Two bosons in a triple well, in one dimension

Two bosons (ħ = m = 1) move in the continuum on the whole line, in the potential v(x) = −2 exp(−(x + 2.25)²) − 2 exp(−(x + 0.25)²) − 3 exp(−(x − 2.25)²). They have the Gaussian repulsion w(r) = exp(−4r²). E is the lowest level, and E′ the second level.

Bounds, including those on v, orbital energies and Onsager's cost, are rounded outwards (lower ones down, upper ones up). Gaps come from the printed numbers.

Cutting the line at ±8 with Neumann conditions can only lower E, and v ≥ −0.001 outside. With one or two particles out there, their repulsion dropped and the rest bounded as below, the energy is at least −2.011 − 0.001 = −2.012 or −2 × 0.001 = −0.002. So a lower bound for |x| < 8 holds on the whole line, up to −2.012.

Inside the cuts, orbitals 1 to 5 have energies of at least −2.011, −1.561, −1.059, −0.422, −0.027. Dropping w gives E ≥ −2 × 2.011 = −4.022.

Onsager: w is positive definite, so the two particles with countercharges 0, 0.2 and 0.7 at −2.25, −0.25 and 2.25 have energy ≥ 0, self-terms included. In place of their repulsion, v gains 0.2w(|x + 0.25|) + 0.7w(|x − 2.25|), at a cost of ½(2 + 0² + 0.2² + 0.7²)w(0) + 0.14w(2.5) ≤ 1.266. The new levels inside the cuts give E ≥ −2 × 1.673 − 1.266 = −4.612, worse than dropping w.

A preliminary trial state gives E ≤ −3.69. Bazley's inequality w ≥ P[P(w + c)⁻¹P]⁻¹P − c holds for any projection P and shift c > 0. If P keeps the orbital products with energy under the cutoff −3.69 + c, all others stay at or above −3.69, and a finite matrix gives the bound. For the orbitals (1,1) alone, ⟨w⟩ ≈ 0.387 would become 1/1.337 − 0.5 ≈ 0.248 at c = 0.5. The cutoff −3.19 keeps (1,1) and (1,2), where 1/(w + 0.5) ≈ [[1.337, 0.136], [0.136, 1.939]]. From unrounded entries and orbital energies, H becomes [[−3.768, −0.053], [−0.053, −3.552]], which gives −3.781. The best trial state's main configurations in the first eight orbitals have these uncertified weights.
orbitals | energy | in that matrix's lowest state | in the best trial state (hard-wall orbitals)
(1,1) | −2 × 2.011 = −4.022 | 0.9492 | 0.8114
(1,2) | −2.011 − 1.561 = −3.572 | 0.0508 | 0.1775
(1,3) | −2.011 − 1.059 = −3.070 | left out | 0.0038
(2,2) | −2 × 1.561 = −3.122 | left out | 0.0013
(1,5) | −2.011 − 0.027 = −2.038 | left out | 0.0010
(4,4) | −2 × 0.422 = −0.844 | left out | 0.0007
(2,3) | −1.561 − 1.059 = −2.620 | left out | 0.0006
all others | – | under 0.0005 | 0.0037

Rayleigh–Ritz with walls at ±8 gives upper bounds, and gaps are relative to w's effect, 0.321.
c | cutoff | Neumann states | lower | upper | gap | time
0.5 | −3.19 | 2 | −3.79 | −3.68 | 34% | 40 ms
1.5 | −2.19 | 6 | −3.727 | −3.684 | 13% | 40 ms
3 | −0.69 | 25 | −3.710 | −3.693 | 5.3% | 40 ms
5 | 1.31 | 68 | −3.7041 | −3.6972 | 2.1% | 50 ms
10 | 6.31 | 178 | −3.7016 | −3.7000 | 0.50% | 90 ms
30 | 26.31 | 599 | −3.701089 | −3.701055 | 0.011% | 0.62 s
At the fixed cutoff 6.31, c = 0.5 gives −3.72154, c = 5 gives −3.70307, c = 10 gives −3.70160 and c = 11 gives only the omitted states' 6.31 − 11 = −4.69. Altogether −3.701089 ≤ E ≤ −3.701055.

The same method encloses the other states.
state | bound without w (inside the cuts) | main orbitals and weight | lower | upper | minus E
second level | −3.572 | (1,2), 81% | −3.511023 | −3.511002 | [0.190032, 0.190087]
third level | −3.122 | (1,3), 95% | −3.0165433 | −3.0165339 | [0.6845117, 0.6845551]

Other repulsions give:
w | E | E′ − E
0.1 exp(−4r²) | [−3.98308, −3.98307] | [0.41542, 0.41544]
0.25 exp(−4r²) | [−3.92761, −3.92759] | [0.36559, 0.36562]
0.5 exp(−4r²) | [−3.84101, −3.84098] | [0.29015, 0.29019]
1.5 exp(−4r²) | [−3.62885, −3.62882] | [0.20214, 0.20224]